Proving the ground-state spin of a seven-site cluster with eight bonds as the repulsion varies

The seven sites have one orbital each, and the eight bonds are 1–2–3–4–5, 1–3, 3–5, 3–6 and 3–7. The Hamiltonian is H = −Σ tᵢⱼhᵢⱼ + U Σ nᵢ↑nᵢ↓, where hᵢⱼ = Σσ (c†ᵢσ cⱼσ + h.c.) hops along a bond. The hopping tᵢⱼ is 0.5 on 1–2 and 4–5, and 1 on the other bonds.

E(S) is the finite model's lowest energy with seven electrons and total spin S. Which spin is lowest at each point of 1.5 ≤ U ≤ 8?

Lower bounds are rounded down (after a tiny safety margin that can shift even round values), intervals where the spin is proved are rounded inwards, and those that contain a crossing outwards. Percentages come from the printed intervals.

The one-electron levels are −2.634, −0.500, −0.165, 0, 0.500 (twice) and 2.299, so seven free electrons leave an open shell, with one in the orbital at 0. Values on a grid prove nothing in between, but each E is a minimum of functions linear in U, and so is concave. It therefore lies above the chord through any two lower bounds, between their points, and below the straight line ⟨H(U)⟩ of any one trial state, whose slope is that state's number of doubly occupied sites. The lower bounds below come from verified Cholesky factorizations (the numbers of multiplets are 784 for S = 1/2, 392 for S = 3/2 and 48 for S = 5/2; 1.6 s in all), and the lines from the lowest state at each point, rounded upwards.

U | E(1/2) ≥ | line above E(1/2) | E(3/2) ≥ | line above E(3/2) | E(5/2) ≥ | line above E(5/2) | other spins ≥
1.5 | −4.5093 | −6.1668 + 1.1051U | −4.3185 | −5.6401 + 0.8812U | −3.9427 | −4.8446 + 0.6014U | −0.0001
2.5 | −3.5672 | −5.5538 + 0.7947U | −3.5428 | −5.2393 + 0.6787U | −3.3837 | −4.6738 + 0.5162U | −0.0001
2.7 | −3.4135 | −5.4216 + 0.7438U | −3.4105 | −5.1488 + 0.6439U | −3.2822 | −4.6291 + 0.4989U | −0.0001
2.74 | −3.3839 | −5.3951 + 0.7341U | −3.3849 | −5.1304 + 0.6371U | −3.2623 | −4.6197 + 0.4955U | −0.0001
3 | −3.2010 | −5.2228 + 0.674U | −3.2248 | −5.0091 + 0.5948U | −3.1364 | −4.556 + 0.4733U | −0.0001
3.95 | −2.6494 | −4.6146 + 0.4976U | −2.7252 | −4.5524 + 0.4626U | −2.7242 | −4.2863 + 0.3955U | −0.0001
4 | −2.6247 | −4.5841 + 0.4899U | −2.7023 | −4.5283 + 0.4566U | −2.7046 | −4.2708 + 0.3916U | −0.0001
4.5 | −2.3977 | −4.29 + 0.4206U | −2.4883 | −4.2904 + 0.4005U | −2.5182 | −4.1122 + 0.3543U | −0.0001
6 | −1.8859 | −3.5362 + 0.2751U | −1.9892 | −3.6356 + 0.2745U | −2.0609 | −3.6217 + 0.2602U | −0.0001
8 | −1.4533 | −2.8068 + 0.1692U | −1.5501 | −2.9468 + 0.1746U | −1.6329 | −3.0297 + 0.1747U | −0.0001

The lines above E(5/2) from U = 6 and 8 meet at U ≈ 6.924, at a height of −1.8201. The nearest rival chord, under E(3/2), is at −1.7863 there and clears both ends too, so S = 5/2 on that whole interval. Between U = 2.7 and 2.74, the chord under E(3/2) minus the line −5.4216 + 0.7438U above E(1/2) goes from 0.00284 to −0.001312, which gives S = 1/2 from 2.7 up to 2.727. Between U = 3 and 2.74, the chord under E(1/2) minus the line −5.0091 + 0.5948U above E(3/2) goes from 0.0237 to −0.004552, which gives S = 3/2 from 3 down to 2.782. Between U = 6 and 8, the chord under E(3/2) minus the line −3.6217 + 0.2602U above E(5/2) goes from 0.0713 to −0.0100, which gives S = 5/2 from 6 up to 7.753. The points were chosen one at a time, each near the middle of a long stretch that was still open. Using every interval's chords and the lines from its two ends, they decide this much:

point added | proved | share of the range left open
1.5 and 8 | S = 1/2 on (1.5, 1.78); S = 5/2 on (7.68, 8) | 91%
4 | S = 1/2 on (1.5, 1.91); S = 5/2 on (4, 4.02) and (7.28, 8) | 82%
6 | S = 1/2 on (1.5, 1.91); S = 5/2 on (4, 4.05) and (5.26, 8) | 51%
3 | S = 1/2 on (1.5, 2); S = 3/2 on (2.92, 3.89); S = 5/2 on (3.99, 4.05) and (5.26, 8) | 34%
4.5 | S = 1/2 on (1.5, 2); S = 3/2 on (2.92, 3.89); S = 5/2 on (3.99, 8) | 16%
2.5 | S = 1/2 on (1.5, 2.65); S = 3/2 on (2.83, 3.89); S = 5/2 on (3.99, 8) | 4.3%
2.7 | S = 1/2 on (1.5, 2.72); S = 3/2 on (2.76, 3.89); S = 5/2 on (3.99, 8) | 2.2%
3.95 | S = 1/2 on (1.5, 2.722); S = 3/2 on (2.751, 3.963); S = 5/2 on (3.968, 8) | 0.52%
2.74 | S = 1/2 on (1.5, 2.727); S = 3/2 on (2.732, 3.963); S = 5/2 on (3.968, 8) | 0.15%

The doublet and the quartet cross somewhere in 2.727 ≤ U ≤ 2.732. At U = 2.74 their lines' slopes are 0.7341 and 0.6371, so raising U favours the quartet. The quartet and the sextet cross somewhere in 3.963 ≤ U ≤ 3.968. At U = 3.95 their lines' slopes are 0.4626 and 0.3955, so raising U favours the sextet.